The low levels of LiH₁₆¹⁸⁺ as a centred octagonal prism

Nucleus 1 (charge 3) is at (0,0,0); nuclei 2–9 (charge 1) are at height z = 0.6, 1.3 from the z axis, at azimuths 0°, 45°, …, 315°; nuclei 10–17 (charge 1) are at height z = −0.6, 1.3 from the z axis, at azimuths 0°, 45°, …, 315°. They are held fixed. An electron in ℝ³, at distances r₁, …, r₁₇ from them, has H = −½Δ − 3/r₁ − 1/r₂ − … − 1/r₁₇ in atomic units. Which levels lie below −9.46125, and in what order?

Bounds are rounded outwards (lower ones down, upper ones up). Gaps come from the printed bounds, as does the estimate's percentage error, which is rounded down.

The point group D₈h makes the sites within {2–17} equivalent. Its 14 symmetry sectors are named here by a function that belongs to each, about the centroid, (s) being the invariant one and φ the azimuth; (x,y), (xy), (xz), (xyz), (cos 3φ) and (z cos 3φ) are 2-fold. The second level of (s) is called 2(s). One s orbital on each of the 17 sites spans 2×(s), (x,y), (z), (xy), (xz), (xyz), (cos 3φ), (z cos 3φ), (cos 4φ) and (z cos 4φ), and the 51 p orbitals span 2×(s), 4×(x,y), 3×(z), 3×(xy), 3×(xz), 3×(xyz), 3×(cos 3φ), 3×(z cos 3φ), 2×(cos 4φ), (sin 4φ), 2×(z cos 4φ), (z sin 4φ), (sin 8φ) and (z sin 8φ).

Charge 3 alone has shells at −9/2, −9/8 and −1/2, and the others add −11.2 at its site. First-order perturbation theory within each shell is uncertified, and its states needn't resemble the true ones. Matched to each sector's levels by rank, it puts 1(s) near −15.66, 1(x,y) near −10.70, 1(z) near −9.952, 2(s) near −9.445, 1(xy) near −5.867 and 1(xz) near −5.725.

By Birman–Schwinger, the levels below −(4.35)²/2 are as many as the eigenvalues above 4.35 of Σ ZᵢPᵢₙ/n, where Zᵢ is site i's charge and Pᵢₙ projects on its shell n of Sturmians (hydrogen orbitals with exponent 4.35) in the inner product of −½Δ + 9.46125. Past shell N, replacing 1/n by 0 can only lower that count, and by 1/(N+1) only raise it. The larger count is finite once 19/(N+1) < 4.35, from N = 4 on. Interval arithmetic gives these numbers of levels in each sector, and of states in all:
N | (s) | (x,y) | (z) | (xy) | (xz) | others | states | time
2 | ≥0 | ≥0 | ≥0 | ≥0 | ≥0 | ≥0 | ≥0 | 10 ms
3 | ≥0 | ≥0 | ≥0 | ≥0 | ≥0 | ≥0 | ≥0 | 10 ms
4 | 1–4 | 0–4 | 0–3 | 0–2 | 0–2 | 0–7 | 1–34 | 60 ms
6 | 2 | 1 | 1 | 0–1 | 0–1 | 0 | 5–9 | 0.1 s
8 | 2 | 1 | 1 | 1 | 1 | 0 | 9 | 0.3 s
So exactly 9 states, not counting spin, lie below −9.46125.

Moving the exponent from 4.35 until a count changes encloses each level E.
level | N=4 (0.1 s) | N=8 (0.3 s) | N=14 (4.8 s) | functions | last gap/(−E)
1(s) | [−19.4, −11.3] | [−15.91, −15.40] | [−15.719, −15.622] | 628 | 0.6%
2(s) | [−13.9, −6.7] | [−11.62, −11.24] | [−11.495, −11.430] | 628 | 0.6%
1(x,y) | [−13.4, −8.1] | [−12.073, −12.011] | [−12.0596, −12.0532] | 1089 | 0.05%
1(z) | [−12.7, −7.6] | [−11.370, −11.289] | [−11.3570, −11.3514] | 618 | 0.05%
1(xy) | [−12.3, −6.0] | [−10.33, −10.14] | [−10.305, −10.294] | 1083 | 0.1%
1(xz) | [−12.0, −5.6] | [−9.96, −9.73] | [−9.926, −9.914] | 1075 | 0.1%
Of 14 pairs of levels in different sectors, these columns order 0, 13 and 14. N = 14 proves 1(s) < 1(x,y) < 2(s) < 1(z) < 1(xy) < 1(xz).

The first excitation, to 1(x,y), costs between 3.56 and 3.67. The first-order estimate wrongly puts 1(z) below 2(s). The estimate −5.867 for 1(xy) is at least 43% too high.

With all lengths times 0.5, N = 14 gives 1(s) in [−26.478, −26.456], 1(x,y) in [−20.3142, −20.3083], 2(s) in [−17.007, −16.970], 1(z) in [−18.6758, −18.6718], 1(xy) in [−15.5468, −15.5395] and 1(xz) in [−14.7644, −14.7573]. So on the way 2(s) crosses 1(z).